He⁺ beside a point charge of −1 at a separation of 1: bounding the mean distance from B from both sides by a moment bootstrap

An electron moves around two fixed point charges on the z axis: A, of charge 2, at z = −0.5, and B, of charge −1, at z = 0.5. Its distances are a from A and b from B. E is the ground-state energy. In atomic units, without the constant Coulomb energy between A and B,
  H = −∇²/2 + V, with V = 1/b − 2/a.
Take it as known from a trial state that E ≤ −1.11741. The trial state's other means are not bounds, however. The task is to bound the mean distance from B in the exact state, without a basis set.

The configurations are |a − b| ≤ 1 ≤ a + b. Let c = (a² + b² − 1)/(2ab), the cosine of the angle between the directions to A and B. The lowest state is unique and has no nodes, so it is a function of a and b. With Δ = ∇²,
  |∇a|² = 1, |∇b|² = 1, ∇a·∇b = c, Δa = 2/a, Δb = 2/b.
The quantity to bound is the mean of O = b. In the trial state, which comes from a large variational calculation, this mean is about 1.409 (computed).

Let ψ be the lowest state, ⟨X⟩ the mean of X with weight |ψ|², and g = ∇ ln ψ. For any function f, ⟨f(H − E)⟩ = 0, which after integrating by parts reads
  ⟨f|g|²/2 + f(V − E) − Δf/4⟩ = 0.
For any vector field Y, integrating by parts gives
  ⟨Y·g + div Y/2⟩ = 0,
where div(h∇v) = ∇h·∇v + hΔv. Here Y and ∇f must stay bounded near the charges, have no jumps, and grow at most like a power, so that no boundary term is left. The bootstrap keeps a few of these identities, forgets that they come from a wave function, and allows any probability distribution of the configuration and of g that satisfies them. The bound is the most extreme mean of any allowed distribution. An identity that this distribution already satisfies can't improve it alone. One that it violates may not either, if other distributions tie with it. To prove a bound, add the identities with multipliers, so that f and Y become sums. Completing the square in g gives
  ⟨f(V − E) − Δf/4 + div Y/2 − |Y|²/(2f)⟩ ≤ 0, provided that f ≥ 0.
As f ≥ 0, this stays true with E raised to −1.11741. Call the function in these brackets U. Then if O + U ≥ C everywhere, ⟨O⟩ ≥ C, and if O − U ≤ C everywhere, ⟨O⟩ ≤ C. “Proved” means that this was verified rigorously for all configurations by Bernstein subdivision. Proved bounds are rounded outwards. Limits are for ε → 0⁺, and a vanishing probability can still add to a mean that is large there. The distributions are rounded, so they meet even the kept identities only to within about 3% of their terms.

Each round scans a list of 26 simple identities for single additions, taking each f with its matching Y. It also looks for groups, by adding all the identities up to some degree and, if they gain, dropping the least useful in turn. It sets aside additions that gain too little, are numerically doubtful, or would bring more than 6 new identities or 14 in all. Of the rest it keeps the one with the largest estimate of ln(old gap/new gap)/(n + 1), even if another has a better bound. Here n is the number of identities added, and the gap is to the trial state's mean of O. Any other additions shown are picked afterwards, and only if their bounds are worse and don't nearly tie. The tests on the distributions also come afterwards, and play no part in the choice.

First the lower bound. Start with (1), (2) and (3):
  (1) f = 1: ⟨|g|²⟩/2 + ⟨1/b⟩ − 2⟨1/a⟩ − E = 0.
  (2) Y = ∇a: ⟨∇a·g⟩ + ⟨1/a⟩ = 0.
  (3) Y = ∇b: ⟨∇b·g⟩ + ⟨1/b⟩ = 0.
With f = 1.499 and Y = 3∇a − 0.03∇b, ⟨O⟩ ≥ 1.13 is proved.
The allowed distribution with the smallest ⟨O⟩ is about this one (computed), which no wave function has:
  probability 0.982 at a = 0.6, b = 1.14 (on the side of A), with g = −2∇a + 0.02∇b
  probability 0.018 at a = 0.05, b = 0.95 (between A and B, on the side of A), with g = −2∇a + 0.02∇b

Round 1. Some of the candidate identities, tested on this distribution with E = −1.11741:
  (4) f = a: ⟨a|g|²⟩/2 − ⟨1/a⟩/2 − 2 + ⟨a/b⟩ − E⟨a⟩ = 0.
    Here the left side is 1.17 − 1.00 − 2.00 + 0.52 + 0.66 ≈ −0.65.
  (5) Y = a∇a: ⟨a∇a·g⟩ + 3/2 = 0.
    Here the left side is −1.17 + 1.50 ≈ 0.33.
  (6) Y = a∇b: ⟨a∇b·g⟩ + ⟨a/b⟩ + ⟨c⟩/2 = 0.
    Here the left side is −0.555 + 0.518 + 0.228 ≈ 0.191.
  (7) f = ab: ⟨ab|g|²⟩/2 − ⟨a/b⟩/2 − ⟨b/a⟩/2 + ⟨a⟩ − 2⟨b⟩ − ⟨c⟩/2 − E⟨ab⟩ = 0.
    Here the left side is 1.33 − 0.26 − 1.10 + 0.59 − 2.27 − 0.23 + 0.75 ≈ −1.19.
  (8) Y = ab∇a: ⟨ab∇a·g⟩ + 3⟨b⟩/2 + ⟨ac⟩/2 = 0.
    Here the left side is −1.34 + 1.70 + 0.14 ≈ 0.50.
  (9) Y = ab∇b: ⟨ab∇b·g⟩ + 3⟨a⟩/2 + ⟨bc⟩/2 = 0.
    Here the left side is −0.633 + 0.885 + 0.261 ≈ 0.513.
  (10) f = b²: ⟨b²|g|²⟩/2 − 3/2 − 2⟨b²/a⟩ + ⟨b⟩ − E⟨b²⟩ = 0.
    Here the left side is 2.56 − 1.50 − 4.90 + 1.14 + 1.44 ≈ −1.26.
  (11) Y = b²∇a: ⟨b²∇a·g⟩ + ⟨b²/a⟩ + ⟨bc⟩ = 0.
    Here the left side is −2.57 + 2.45 + 0.52 ≈ 0.40.
  (12) Y = b²∇b: ⟨b²∇b·g⟩ + 2⟨b⟩ = 0.
    Here the left side is −1.17 + 2.27 ≈ 1.10.
  (13) Y = b∇b: ⟨b∇b·g⟩ + 3/2 = 0.
    Here the left side is −1.02 + 1.50 ≈ 0.48.
Adding identities to those kept so far would give (computed):
  (4), (5) and (6): no gain (meaning under about 1% of what is left to gain)
  (7), (8) and (9): no gain
  (10), (11) and (12): ⟨O⟩ ≥ 1.177
  (4) and (13): ⟨O⟩ ≥ 1.204
Keep (4) and (13). Leaving one of them out would give, for example (computed):
  (4) alone: no gain
With f = 1.074 + 0.02a and Y = 2.2∇a + (0.2b − 0.2)∇b, ⟨O⟩ ≥ 1.19 is proved.
The allowed distribution with the smallest ⟨O⟩ is about this one (computed), which no wave function has:
  probability 0.51 at a = 0.72, b = 1.15 (on the side of A), with g = −2.02∇a − 0.028∇b
  probability 0.33 at a = 0.46, b = 1.46 (on the axis, on the side of A), with g = −2.03∇a − 0.085∇b
  probability 0.16 at a = 0.255, b = 0.745 (between A and B, on the side of A), with g = −2.04∇a + 0.047∇b
  probability 0.013ε at a = 1/ε, b = 1/ε + 1 (far away, on the axis, on the side of A), with g = −10∇b

Round 2. Some of the candidate identities, tested on this distribution with E = −1.11741:
  (14) Y = b∇a: ⟨b∇a·g⟩ + ⟨b/a⟩ + ⟨c⟩/2 = 0.
    Here the left side is −2.59 + 2.33 + 0.21 ≈ −0.05.
  (15) f = b: ⟨b|g|²⟩/2 − ⟨1/b⟩/2 + 1 − 2⟨b/a⟩ − E⟨b⟩ = 0.
    Here the left side is 3.20 − 0.44 + 1.00 − 4.66 + 1.34 ≈ 0.44.
  (6) as above.
    Here the left side is −0.753 + 0.478 + 0.214 ≈ −0.061.
  (12) as above.
    Here the left side tends to −∞.
  (7) as above.
    Here the left side tends to +∞.
  (9) as above.
    Here the left side tends to −∞.
  (5) as above.
    Here the left side is −1.28 + 1.50 ≈ 0.22.
  (8) as above.
    Here the left side tends to −∞.
Adding identities to those kept so far would give (computed):
  (14): no gain
  (6), (7), (9), (12), (14) and (15): ⟨O⟩ ≥ 1.290
  (5): ⟨O⟩ ≥ 1.210
  (7), (8) and (9): ⟨O⟩ ≥ 1.212
  (6): ⟨O⟩ ≥ 1.207
Keep (6), (7), (9), (12), (14) and (15). Leaving one of them out would give, for example (computed):
  (6), (7), (12), (14) and (15) alone: ⟨O⟩ ≥ 1.241
  (6), (7), (9), (14) and (15) alone: ⟨O⟩ ≥ 1.253
With f = 1.958 − 0.18a − 0.7b + 0.14ab and Y = (3.5 − b)∇a + (−0.74 − 0.6a + 0.66b + 0.4ab − 0.2b²)∇b, ⟨O⟩ ≥ 1.285 is proved.
The allowed distribution with the smallest ⟨O⟩ is about this one (computed), which no wave function has:
  probability 0.542 at a = 0.68, b = 1.56 (on the side of A), with g = −2.17∇a + 0.2∇b
  probability 0.32 at a = 0.96, b = 0.99 (on the side of A), with g = −2.05∇a + 0.39∇b
  probability 0.086 at a = 0.335, b = 0.665 (between A and B, on the side of A), with g = −1.94∇a + 0.34∇b
  probability 0.041 at a = 0.07, b = 0.93 (between A and B, on the side of A), with g = −1.97∇a + 0.24∇b
  probability 0.011 at a = 4.3, b = 3.3 (on the axis, on the side of B), with g = −0.23∇a − 2.74∇b

Round 3. Some of the candidate identities, tested on this distribution with E = −1.11741:
  (16) Y = b³∇a: ⟨b³∇a·g⟩ + ⟨b³/a⟩ + 3⟨b²c⟩/2 = 0.
    Here the left side is −5.98 + 3.99 + 2.06 ≈ 0.07.
  (17) f = ab²: ⟨ab²|g|²⟩/2 − 3⟨a⟩/2 − ⟨b²/a⟩/2 + ⟨ab⟩ − 2⟨b²⟩ − ⟨bc⟩ − E⟨ab²⟩ = 0.
    Here the left side is 4.63 − 1.13 − 1.46 + 1.06 − 3.65 − 0.85 + 1.93 ≈ 0.53.
  (10) as above.
    Here the left side is 3.90 − 1.50 − 5.83 + 1.29 + 2.04 ≈ −0.10.
  (18) Y = a²∇a: ⟨a²∇a·g⟩ + 2⟨a⟩ = 0.
    Here the left side is −1.68 + 1.51 ≈ −0.17.
  (19) Y = a²∇b: ⟨a²∇b·g⟩ + ⟨a²/b⟩ + ⟨ac⟩ = 0.
    Here the left side is −1.19 + 0.53 + 0.49 ≈ −0.17.
  (11) as above.
    Here the left side is −3.73 + 2.91 + 0.85 ≈ 0.03.
Adding identities to those kept so far would give (computed):
  (10), (16) and (17): ⟨O⟩ ≥ 1.343
  (18): ⟨O⟩ ≥ 1.295
  (19): ⟨O⟩ ≥ 1.299
  (11): ⟨O⟩ ≥ 1.298
Keep (10), (16) and (17). Leaving one of them out would give, for example (computed):
  (16) and (17) alone: ⟨O⟩ ≥ 1.307
  (10) and (17) alone: ⟨O⟩ ≥ 1.335
With f = 2.935 − 0.21a + 0.14b + 0.04ab − 0.4b² + 0.07ab² and Y = (6.79 − 1.45b − 0.04b³)∇a + (−0.97 − 0.6a + 0.5b + 0.5ab − 0.2b²)∇b, ⟨O⟩ ≥ 1.341 is proved.

Now the upper bound. Start with (1), (2) and (3).
No bound is found with these alone, so the search first adds (10), (11) and (12).
With f = 0.04 + 0.43b² and Y = (0.34 + 0.64b²)∇a + (0.04 − 0.04b²)∇b, ⟨O⟩ ≤ 1.489 is proved.
The allowed distribution with the largest ⟨O⟩ is about this one (computed), which no wave function has:
  probability 0.666 at a = 0.97, b = 1.78 (on the side of A), with g = −1.69∇a + 0.062∇b
  probability 0.33 at a = 0.28, b = 0.87 (on the side of A), with g = −2.26∇a − 0.027∇b
  probability 0.004 at a = 1.2, b = 0.2 (on the axis, on the side of B), with g = −6.39∇a − 0.67∇b

Round 1. Some of the candidate identities, tested on this distribution with E = −1.11741:
  (7) as above.
    Here the left side is 1.76 − 0.25 − 1.12 + 0.74 − 2.95 − 0.25 + 1.38 ≈ −0.69.
  (8) as above.
    Here the left side is −2.07 + 2.21 + 0.28 ≈ 0.42.
  (9) as above.
    Here the left side is −1.63 + 1.11 + 0.49 ≈ −0.03.
  (15) as above.
    Here the left side is 2.33 − 0.39 + 1.00 − 4.50 + 1.65 ≈ 0.09.
  (5) as above.
    Here the left side is −1.30 + 1.50 ≈ 0.20.
  (13) as above.
    Here the left side is −1.52 + 1.50 ≈ −0.02.
  (4) as above.
    Here the left side is 1.22 − 0.93 − 2.00 + 0.49 + 0.83 ≈ −0.39.
  (6) as above.
    Here the left side is −0.909 + 0.493 + 0.246 ≈ −0.170.
  (14) as above.
    Here the left side is −2.59 + 2.25 + 0.25 ≈ −0.09.
Adding identities to those kept so far would give (computed):
  (7), (8) and (9): ⟨O⟩ ≤ 1.439
  (4), (5) and (6): ⟨O⟩ ≤ 1.444
  (13), (14) and (15): ⟨O⟩ ≤ 1.469
  (5), (13) and (15): ⟨O⟩ ≤ 1.437
  (9): ⟨O⟩ ≤ 1.476
Keep (5), (13) and (15). Leaving one of them out would give, for example (computed):
  (5) and (15) alone: ⟨O⟩ ≤ 1.445
  (13) and (15) alone: ⟨O⟩ ≤ 1.474
With f = 0.3727 + 0.23b + 0.322b² and Y = (1.37 + 0.19a + 0.48b²)∇a + (−0.03 − 0.13b + 0.001b²)∇b, ⟨O⟩ ≤ 1.438 is proved.
The allowed distribution with the largest ⟨O⟩ is about this one (computed), which no wave function has:
  probability 0.795 at a = 0.9, b = 1.62 (on the side of A), with g = −1.76∇a + 0.15∇b
  probability 0.081 at a = 0.11, b = 0.89 (between A and B, on the side of A), with g = −2.13∇a + 0.17∇b
  probability 0.075 at a = 0.41, b = 0.59 (between A and B, on the side of A), with g = −2.6∇a + 0.17∇b
  probability 0.049 at a = 1.6, b = 0.6 (on the axis, on the side of B), with g = −2.95∇a + 0.17∇b
  probability 0.18ε² at a = 1/ε, b = 1/ε + 1 (far away, on the axis, on the side of A), with g = −1.49∇a − 0.0031∇b

Round 2. Some of the candidate identities, tested on this distribution with E = −1.11741:
  (19) as above.
    Here the left side is −1.43 + 0.63 + 0.64 ≈ −0.16.
  (4) as above.
    Here the left side is 1.40 − 0.92 − 2.00 + 0.63 + 0.93 ≈ 0.04.
  (6) as above.
    Here the left side is −1.06 + 0.63 + 0.28 ≈ −0.15.
  (7) as above.
    Here the left side is 2.03 − 0.32 − 1.11 + 0.83 − 2.87 − 0.28 + 1.58 ≈ −0.14.
  (8) as above.
    Here the left side is −2.36 + 2.15 + 0.32 ≈ 0.11.
  (20) f = a²: ⟨a²|g|²⟩/2 − 3/2 + ⟨a²/b⟩ − 2⟨a⟩ − E⟨a²⟩ = 0.
    Here the left side is 1.60 − 1.50 + 0.63 − 1.67 + 1.08 ≈ 0.14.
  (9) as above.
    Here the left side is −1.86 + 1.25 + 0.49 ≈ −0.12.
  (14) as above.
    Here the left side is −2.48 + 2.21 + 0.28 ≈ 0.01.
Adding identities to those kept so far would give (computed):
  (19): ⟨O⟩ ≤ 1.4362
  (4) and (6): ⟨O⟩ ≤ 1.4350
  (6): ⟨O⟩ ≤ 1.4356
  (7), (8), (9) and (20): ⟨O⟩ ≤ 1.4168
  (14): no gain
Keep (7), (8), (9) and (20). Leaving one of them out would give, for example (computed):
  (7), (8) and (20) alone: ⟨O⟩ ≤ 1.4352
  (7), (8) and (9) alone: ⟨O⟩ ≤ 1.4337
With f = 0.3056 + 0.08b − 0.084a² + 0.19ab + 0.2901b² and Y = (0.921 − 0.02a + 0.3ab + 0.527b²)∇a + (−0.049 − 0.04b − 0.29ab + 0.055b²)∇b, ⟨O⟩ ≤ 1.4171 is proved.
One more round was tried, but did not end in a better proved bound.

Together, 1.341 ≤ ⟨O⟩ ≤ 1.4171.